Two atoms in a one-dimensional trap with a point barrier

Atoms A and B of masses 1 and 3 move on a continuous line, each in a harmonic trap with ħ = ω = 1, at whose centre sits a fixed point barrier C. Pairs repel by gδ(x − x′), with g(AB) = 2, g(AC) = 0.5 and g(BC) = 0.5. E is the second level of even parity.

Bounds are rounded outwards (lower ones down, upper ones up). Gaps come from the printed numbers.

In mass-scaled coordinates this is a plane oscillator, where a pair of reduced mass μ makes a δ line of strength γ = g√μ: 2√(3/4) = 1.7321 for AB, 0.5√1 = 0.50000 for AC and 0.5√3 = 0.86603 for BC. Each ordering fills a wedge of angle φ, with cos²φ = (3/4) × 1/1² = 3/4 (30.00°) for BAC, cos²φ = (3/4) × 3/3² = 1/4 (60.00°) for ABC and φ = 90° for ACB. Free levels are 1, 3, 3, 3, 5, 5, 5, 5, …, and hard cores on all three pairs give 1 + 180°/60.00° in ABC, so 3 ≤ E ≤ 4.

In the free states with (2, 0), (1, 1) and (0, 2) quanta along and across AB, √π V = 1.7321 × [[1, 0, 0], [0, 0, 0], [0, 0, 1/2]] + 0.50000 × [[19/32, 0.3827, 9/32], [0.3827, 9/16, −0.0765], [9/32, −0.0765, 11/32]] + 0.86603 × [[11/32, 0.0765, 9/32], [0.0765, 9/16, −0.3827], [9/32, −0.3827, 19/32]] ≈ [[2.327, 0.258, 0.384], [0.258, 0.768, −0.370], [0.384, −0.370, 1.552]], with eigenvalues 0.537, 1.619 and 2.491, so first order estimates 3 + 0.537/√π = 3.303.

Weinstein weakens each line by letting it act on only n Hermite modes. With G their free resolvent, each negative eigenvalue of 1/γ + G(ε) is a level lifted above ε. Take ε = 3.03 and the mode exp(−x²/2), which leaves 2.53 for the motion across. On one line G = Γ(−1.015)/2Γ(−0.515) = −9.3422. Between lines √π G = Σⱼ C(2j, j) 4⁻ʲ cos²ʲφ/(2j + 1 − ε):
AB and AC: −1/2.03 − (3/8)/0.03 + (27/128)/1.97 + (135/1024)/3.97 + 0.0865/5.97 + …, so the whole series gives G = −7.2331
AB and BC: −1/2.03 − (1/8)/0.03 + (3/128)/1.97 + (5/1024)/3.97 + 0.00107/5.97 + …, so G = −2.6212
AC and BC: −1/2.03, so G = −0.2779.
On AB, AC and BC, 1/γ + G = [[0.5774 − 9.3422, −7.2331, −2.6212], [−7.2331, 2.0000 − 9.3422, −0.2779], [−2.6212, −0.2779, 1.1547 − 9.3422]], with eigenvalues −15.9, −7.91 and −0.460. Of four free levels under 3.03, one can stay, so E ≥ 3.03. At 3.08, [[−2.877, −2.817, −1.145], [−2.817, −1.455, −0.271], [−1.145, −0.271, −2.300]] lifts two of four, too few.

Rayleigh–Ritz with polynomials in each wedge's polar coordinates gives upper bounds. Gaps are relative to the shift from 3, about 0.261.
n | trial functions | lower | upper | gap | time
1 | 7 | 3.03 | 3.96 | 356% | 0.11 s
2 | 19 | 3.259 | 3.273 | 5.4% | 0.11 s
4 | 61 | 3.26051 | 3.26067 | 0.061% | 0.19 s
8 | 127 | 3.260615 | 3.260650 | 0.013% | 0.31 s
16 | 271 | 3.260638 | 3.260650 | 0.0046% | 0.69 s
32 | 433 | 3.2606456 | 3.2606491 | 0.0013% | 2.4 s
So 3.2606456 ≤ E ≤ 3.2606491. Eight modes give 3.000 without AB (whose trial ⟨V⟩ is 0.089), 3.214 without AC (whose trial ⟨V⟩ is 0.024) and 3.110 without BC (whose trial ⟨V⟩ is 0.107).

The same methods enclose the other low levels of this symmetry.
level | free | bounds (lower at n = 8) | all cores hard
lowest | 1 | [2.00823, 2.00892] | 1 + 180°/90.00° ≈ 3.000 in ACB
third | 3 | [3.69925, 3.69941] | 3 + 180°/90.00° ≈ 5.000 in ACB
fourth | 3 | [3.8936, 3.8950] | 1 + 360°/90.00° ≈ 5.000 in ACB
fifth | 5 | [5.202860, 5.202870] | 3 + 180°/60.00° ≈ 6.000 in ABC
sixth | 5 | [5.246277, 5.246357] | 1 + 180°/30.00° ≈ 7.000 in BAC

Scaling all couplings:
g(AB), g(AC), g(BC) | lower at n = 16 | upper
0.2, 0.05, 0.05 | 3.0298711 | 3.0298712
1, 0.25, 0.25 | 3.1407200 | 3.1407225
4, 1, 1 | 3.442942 | 3.442966
20, 5, 5 | 3.8416915 | 3.8416990